Ising model on the Shastry–Sutherland lattice: how to share the energy among clusters

The infinite Shastry–Sutherland lattice has sites (1,−2), (−2,−1), (2,1), (−1,2), repeated with periods (6,0) and (0,6), with metric R² = x² + y². Each site has a spin σ = ±1, and H = Σ J σᵢσⱼ − Σ h σᵢ, counting each pair once, with couplings labelled by symmetry class.

class | R² | example | pairs per site
1 | 8 | (4,−1) to (2,1) | 1/2
2 | 10 | (2,1) to (−1,2) | 2
3 | 20 | (−2,−1) to (2,1) | 1

Bound the ground-state energy per site, E₀, for (J₁, J₂, J₃, h) = (10, 6, −2, 5), (5, 2, −5, 5) and (4, 1, −1, 3).

With spatial averages M = ⟨σ⟩ and C = ⟨σᵢσⱼ⟩, the energy per site is E = (1/2)J₁C₁ + 2J₂C₂ + J₃C₃ − hM. If a cluster's energy ε averages to E over its symmetry images, then E₀ ≥ min ε. Equal shares divide each coefficient by the number of such terms in the cluster. Optimized shares, from a linear program, move weight between terms that are congruent under the lattice's symmetries. Consistent marginals also allow differences of congruent products that are not in H, which average to zero too. Every bound is checked exactly on all states. The clusters need not be nested, and a site's letter also stands for its value.

sites | cluster | terms in M, C₁, C₂, C₃ | states up to symmetry
5 | a (−2,−1), b (2,1), c (−1,2), d (1,4), e (4,5) | 5, 1, 4, 2 | 20
8 | a (−1,−4), b (1,−2), c (−2,−1), d (4,−1), e (−4,1), f (2,1), g (−1,2), k (1,4) | 8, 4, 8, 2 | 70
10 | a (2,−5), b (−1,−4), c (1,−2), d (−2,−1), e (4,−1), f (2,1), g (8,1), k (5,2), l (7,4), m (4,5) | 10, 3, 12, 4 | 312
12 | a (2,−5), b (5,−4), c (1,−2), d (7,−2), e (−2,−1), f (4,−1), g (2,1), k (8,1), l (−1,2), m (5,2), o (1,4), p (4,5) | 12, 3, 16, 8 | 1104

The 5-site cluster can be checked by hand. The table below lists its states up to symmetry, with their sums of the terms in M, C₁, C₂, C₃, and their energies.
For (10, 6, −2, 5), equal shares for (M, C₁, C₂, C₃) are (−1, 5, 3, −1), which gives ε₁ ≥ −12. Adding (1/3)(a + e) − (1/3)(c + d) − (4/3)(ac + de) + (4/3)(bc + bd), which averages to 0, gives ε₁′ ≥ −28/3.
For (5, 2, −5, 5), equal shares are (−1, 5/2, 1, −5/2), which gives ε₂ ≥ −21/2. Adding (5/6)(a + e) − (5/6)(c + d), which averages to 0, gives ε₂′ ≥ −53/6.
For (4, 1, −1, 3), equal shares are (−3/5, 2, 1/2, −1/2), which gives ε₃ ≥ −24/5. Adding (11/15)(a + e) − (11/15)(c + d) − (2/15)(ac + de) + (2/15)(bc + bd), which averages to 0, gives ε₃′ ≥ −10/3.

abcde | sums of its terms | ε₁ | 3ε₁′ | 2ε₂ | 6ε₂′ | 10ε₃ | 15ε₃′
+++++ | 5, 1, 4, 2 | 10 | 30 | −7 | −21 | 0 | 0
++++− | 3, 1, 2, 0 | 8 | 30 | 3 | −1 | 12 | 0
+++−+ | 3, −1, 0, 2 | −10 | −28 | −21 | −53 | −48 | −50
+++−− | 1, −1, 2, 0 | 0 | −8 | −3 | −9 | −16 | −28
++−+− | 1, −1, −2, 0 | −12 | −28 | −11 | −33 | −36 | −50
++−−+ | 1, 1, −4, 2 | −10 | −26 | −15 | −25 | −16 | 20
++−−− | −1, 1, −2, 0 | 0 | −6 | 3 | 19 | 16 | 42
+−+++ | 3, 1, 0, −2 | 4 | −4 | 9 | 27 | 12 | 10
+−++− | 1, 1, −2, 0 | −2 | −16 | −1 | −13 | 4 | −20
+−+−+ | 1, −1, 0, −2 | −4 | −10 | 3 | 19 | −16 | −2
+−+−− | −1, −1, 2, 0 | 2 | −2 | 1 | 3 | −4 | −10
+−−+− | −1, −1, −2, 0 | −10 | −22 | −7 | −21 | −24 | −32
+−−−+ | −1, 1, 0, −2 | 8 | 44 | 17 | 71 | 36 | 106
+−−−− | −3, 1, 2, 0 | 14 | 52 | 15 | 55 | 48 | 98
−+++− | 1, 1, 0, −2 | 6 | 30 | 13 | 19 | 24 | 0
−++−− | −1, −1, 0, −2 | −2 | −8 | 7 | 11 | −4 | −28
−+−−− | −3, 1, 0, −2 | 10 | 14 | 21 | 63 | 48 | 64
−−++− | −1, 1, −4, 2 | −8 | −28 | −11 | −53 | −4 | −50
−−+−− | −3, −1, 0, 2 | −4 | −14 | −9 | −37 | −12 | −40
−−−−− | −5, 1, 4, 2 | 20 | 60 | 13 | 39 | 60 | 90

For (10, 6, −2, 5), take σ = −1 only where x ≡ 0 mod 2 (4-site cell). Its moments (M, C₁, C₂, C₃) are (0, 1, −1, 1), so E₀ ≤ −9. The table gives a lowest state of each cluster under equal shares, and its lower bounds. Gaps, in brackets, are relative to the ordering energy (a uniformly random configuration’s energy minus this one’s), 9. An entry “same” repeats the bound to its left.

sites | lowest state | equal | optimized | marginals
5 | ++−+− | −12 (33%) | −28/3 (3.7%) | same
8 | ++−++−++ | −21/2 (17%) | −28/3 (3.7%) | −9
10 | ++−++++−++ | −32/3 (19%) | −9 | same
12 | +−−+++−−−++− | −12 (33%) | −9 | same

So E₀ = −9. On 5 sites equal shares pick ++−+−, which, averaged over the cluster's symmetries, gives ⟨bc⟩ = 0 but ⟨ac⟩ = −1, although these are congruent. On 8 sites optimized shares still allow ++−++−++ (2/3) and −++−−++− (1/3), which give ⟨abf⟩ = −1 but ⟨abd⟩ = 1/3.

For (5, 2, −5, 5), take σ = −1 only where 3x − y ≡ 1, 11 mod 12 (8-site cell). Its moments are (0, −1, 0, 1), so E₀ ≤ −15/2. Gaps, in brackets, are relative to the ordering energy, 15/2.

sites | lowest state | equal | optimized | marginals
5 | +++−+ | −21/2 (40%) | −53/6 (18%) | same
8 | ++−++−++ | −19/2 (27%) | −53/6 (18%) | −15/2
10 | ++−++++−++ | −61/6 (36%) | −15/2 | same
12 | +++−+++++−−+ | −25/3 (11%) | −15/2 | same

So E₀ = −15/2. On 5 sites equal shares pick +++−+, which gives ⟨c⟩ = 0 but ⟨a⟩ = 1.

For (4, 1, −1, 3), take the structure found for (5, 2, −5, 5). Its moments are (0, −1, 0, 1), so E₀ ≤ −3. Gaps, in brackets, are relative to the ordering energy, 3.

sites | lowest state | equal | optimized | marginals
5 | +++−+ | −24/5 (60%) | −10/3 (11%) | same
8 | ++−++−++ | −7/2 (17%) | −10/3 (11%) | −3
10 | ++−++++−++ | −62/15 (38%) | −3 | same
12 | +++−−+−++−−+ | −15/4 (25%) | −3 | same

So E₀ = −3.

The linear programs for the two largest clusters took 0.1 s on 10 sites and 0.7 s on 12 sites.